Ising chain, with J₁, J₃, K and h

An infinite chain has spins σ = ±1. The energy is the sum over i of w = J₁σᵢ₋₁σᵢ + J₃σᵢ₋₃σᵢ + Kσᵢ₋₃σᵢ₋₂σᵢ₋₁σᵢ − hσᵢ. Bound the least energy per site, E₀, over all sequences, for (J₁, J₃, K, h) = (1, 2, 2, 7) and (3, −4, 2, 3).

A sequence is a walk v → v′ on 8 states, the last three symbols, and w(x) is the cost of appending x. For any function u, u(v′) − u(v) telescopes, so E₀ ≥ min [w + u(v′) − u(v)] over all steps. Any cycle's mean cost is an upper bound, and the best u reaches the minimum mean cycle.

For (1, 2, 2, 7), no step is cheaper than appending + to −−−, so E₀ ≥ −1 − 2 − 2 − 7 = −12.

v | w(+) | w(−)
+++ | −2 | 2
++− | −8 | 8
+−+ | −6 | 6
+−− | −4 | 4
−++ | −10 | 10
−+− | −8 | 8
−−+ | −6 | 6
−−− | −12 | 12

Write the state as abd. A linear program finds the best polynomial u of each degree.
Degree 1, 3 coefficients: u = (9a + 10b + 15d)/4 gives E₀ ≥ −11/2. Then no excess Δ = w + u(v′) − u(v) + 11/2 is negative:

v | u | Δ(+) | Δ(−)
+++ | 17/2 | 7/2 | 0
++− | 1 | 0 | 17/2
+−+ | 7/2 | 0 | 9/2
+−− | −4 | 9/2 | 5
−++ | 4 | 0 | 25/2
−+− | −7/2 | 9/2 | 13
−−+ | −1 | 9/2 | 9
−−− | −17/2 | 1 | 35/2

Δ vanishes along ++− → +−+ → −++ → +++ → ++−, which repeats (+++−), so E₀ = (−2K − h)/2 = −11/2. No other cycle ties. A cheapest fault, …(+++−) ++++− (+++−)…, pays 7/2 on +++ → +++. Now vary h ≥ 0 alone. As E₀ is concave, certificates at the crossings and limits (not shown) prove the whole table.

a ground state | E₀ | range
(+++−−−) | −7/3 | 0 ≤ h ≤ 2/3
(+++−) | (−4 − h)/2 | 2/3 ≤ h ≤ 14
(+) | 5 − h | h ≥ 14

For (3, −4, 2, 3), no step is cheaper than appending + to ++−, so E₀ ≥ −3 − 4 − 2 − 3 = −12.

v | w(+) | w(−)
+++ | −2 | 2
++− | −12 | 12
+−+ | −6 | 6
+−− | −8 | 8
−++ | 2 | −2
−+− | 0 | 0
−−+ | 6 | −6
−−− | −4 | 4

Karp's algorithm finds the cycle (++−), which gives E₀ ≤ −20/3. Gaps are relative to the full range of the energy per site, from the minimum to the maximum mean cycle, 11.
Degree 1, 3 coefficients: u = −3b/2 gives E₀ ≥ −9, a gap of 21%.
Degree 2, 6 coefficients: u = (7ad − 14a − 9b)/6 gives E₀ ≥ −20/3. Then no excess Δ = w + u(v′) − u(v) + 20/3 is negative:

v | u | Δ(+) | Δ(−)
+++ | −8/3 | 14/3 | 19/3
++− | −5 | 0 | 65/3
+−+ | 1/3 | 0 | 43/3
+−− | −2 | 10/3 | 65/3
−++ | −1/3 | 19/3 | 0
−+− | 2 | 5 | 8/3
−−+ | 8/3 | 29/3 | 0
−−− | 5 | 1/3 | 32/3

Δ vanishes along ++− → +−+ → −++ → ++−, which repeats (++−), so E₀ = (3J₃ − J₁ − K − h)/3 = −20/3. No other cycle ties. A cheapest fault, …(++−) +++− (++−)…, pays 19/3 on −++ → +++ and 19/3 on +++ → ++−, or 38/3 in all. Now vary h ≥ 0 alone.

a ground state | E₀ | range
(++−) | (−17 − h)/3 | 0 ≤ h ≤ 10
(+) | 1 − h | h ≥ 10